¹⁷O in the p1/2–s1/2–d5/2 shell model with a contact force

¹⁷O is modelled as two protons and three neutrons outside an inert ¹²C core, in the finite basis of the orbits 0p1/2, 1s1/2 and 0d5/2 at ε = 0, 3.1 and 3.9 MeV. They interact only through the contact force −C b³ δ(r₁ − r₂), for oscillator orbitals of length b, with C = 80 MeV for pairs of isospin 0 and 50 MeV for isospin 1. Bound the ground-state energy E, the lowest of 743 levels.

Bounds are rounded outwards (lower ones down, upper ones up). Gaps come from the printed numbers.

Diagonal elements of the interaction V, in MeV:
p1/2–p1/2, J = 0, 1: −1.32, −2.12
p1/2–s1/2, J = 0, 1: −2.33, −1.55 (T = 0) and 0, −0.49 (T = 1)
p1/2–d5/2, J = 2, 3: −2.96, −1.69 (T = 0) and 0, −0.79 (T = 1)
s1/2–s1/2, J = 0, 1: −2.03, −3.25
s1/2–d5/2, J = 2, 3: −0.63, −1.59 (T = 0) and −0.60, 0 (T = 1)
d5/2–d5/2, J = 0…5: −2.50, −2.17, −0.57, −1.22, −0.24, −1.90
Between J = 0 pairs in p1/2, s1/2, d5/2, V ≈ [−1.32, −0.73, −1.60; −0.73, −2.03, −0.86; −1.60, −0.86, −2.50].

Average over all determinants of protons (p1/2)², neutrons (p1/2)² (s1/2)¹. Pair counts times means of the unrounded V, isospin 0 then 1, are 3·(−2.116) + 3·(−1.323) for p1/2–p1/2 and 1·(−1.746) + 3·(−0.364) for p1/2–s1/2. With Σε = 3.1, this centroid gives E ≤ −10.05.

H is the sum over 10 pairs of V + (ε₁ + ε₂)/4, whose lowest eigenvalues, with their (J, T), are at least −3.175 (1⁺, 0), −3.061 (0⁺, 1), −1.989 (2⁻, 0) and −1.554 (0⁻, 0). So E ≥ 10·(−3.175) ≥ −31.75. By Sasaki's bound one pair state holds at most (5 − 1)/2 = 2 pairs, so filling the multiplets gives E ≥ 6·(−3.175) + 4·(−3.061) ≥ −31.30.

Minimizing ⟨H⟩ over two-body density matrices that obey necessary conditions gives a lower bound. Coupled to good angular momentum, the matrix has 30 entries, with ⟨T²⟩ ≥ 3/4. D, Q and G require ⟨O†O⟩ ≥ 0 for O = aa, a†a† and a†a, and T1 and T2 require ⟨O†O + OO†⟩ ≥ 0 for a†a†a† and a†a†a, in blocks labelled by the rank, parity and isospin of O. Where a row's optimum clearly violates a block not yet imposed, one is named.
conditions | blocks, largest size | E ≥ | gap | violated eigenvalue | time
D | 16, 3 | −31.07 | 1074% | G(1⁻, 0): −0.66 | 20 ms
DQ | 32, 3 | −31.07 | 1074% | G(1⁻, 0): −0.66 | 30 ms
DG | 36, 3 | −14.98 | 175% | T2(1/2⁺, 1/2): −0.14 | 40 ms
DQG | 52, 3 | −14.98 | 175% | T2(1/2⁺, 1/2): −0.14 | 50 ms
+T1 | 75, 8 | −14.97 | 175% | T2(1/2⁺, 1/2): −0.12 | 90 ms
+T2 | 102, 24 | −14.09 | 126% | – | 0.2 s
From above, Hartree–Fock (90 ms) gives −10.05 and diagonalization in the better parity sector (377 states, 20 ms) gives −11.84. So −14.09 ≤ E ≤ −11.84 MeV, with the lower bound from the +T2 row, whose own certificate isn't printed. Gaps to that upper bound are shares of 1.79 MeV, the trial state's gain below the centroid.

In the trial state, the DQG certificate's squares make up its gap of 3.14 MeV (G 92%, D 8%). Of its 20 G blocks, these matter most. Listed, from unrounded values, are the lowest eigenvalue at the DQ optimum, the MeV lost if the block is dropped, its squares' value in the trial state, and the main transitions in its leading square.
block | eigenvalue | loss | value | transitions
(1⁺, 0) | −0.50 | 2.2 | 0.67 | 79% d5/2→d5/2, 12% p1/2→p1/2, 9% s1/2→s1/2
(1⁻, 0) | −0.66 | 0.61 | 0.19 | 86% s1/2→p1/2, 14% p1/2→s1/2
(3⁻, 0) | −0.57 | 0.53 | 0.15 | 86% d5/2→p1/2, 14% p1/2→d5/2
(2⁻, 0) | −0.13 | 0.49 | 0.04 | 97% d5/2→p1/2
(1⁺, 1) | −0.21 | 0.42 | 0.67 | 57% p1/2→p1/2, 27% d5/2→d5/2, 16% s1/2→s1/2
(2⁺, 0) | −0.41 | 0.31 | 0.56 | 66% d5/2→s1/2, 34% s1/2→d5/2
(2⁻, 1) | −0.19 | 0.25 | 0.32 | 93% d5/2→p1/2, 7% p1/2→d5/2
(0⁻, 1) | −0.58 | 0.14 | 0.11 | 83% s1/2→p1/2, 17% p1/2→s1/2

The orbits' occupations (uncertified), and the number of pairs in the fullest J = 0 isotriplet, with I the total spin:
optimum | p1/2 | s1/2 | d5/2 | pairs | ⟨I²⟩
DQ | 2.58 | 0.95 | 1.47 | 6.00 | −38.5
DQG | 3.04 | 0.77 | 1.19 | 2.60 | 0.0
+T1 | 3.06 | 0.76 | 1.18 | 2.62 | 0.03
+T2 | 3.42 | 0.52 | 1.06 | 2.68 | 0.3
Hartree–Fock | 4.00 | 1.00 | 0 | 3.00 | 0.8
diagonalization | 3.58 | 1.09 | 0.34 | 2.67 | 0.8
The +T2 optimum is still no state, as an odd number of nucleons has ⟨I²⟩ ≥ 3/4.

The lowest level of each of these spins, with the same H, has these two lower bounds and upper bound:
I | DQG | +T2 | E ≤
1/2 | −14.94 | −14.05 | −11.84
3/2 | −14.65 | −13.70 | −7.85
5/2 | −13.99 | −12.95 | −11.59
7/2 | −12.98 | −11.66 | −6.66
9/2 | −11.57 | −9.86 | −6.84
11/2 | −9.49 | −7.51 | −5.50
13/2 | −6.60 | −4.54 | −0.92
These figures can't order I = 3/2 or 5/2 against I = 1/2. Above the I = 1/2 level, I = 9/2 lies at 1.98 to 7.21, I = 7/2 lies at 0.18 to 7.39 and I = 11/2 lies at 4.33 to 8.55 MeV, and I = 13/2 lies above it too.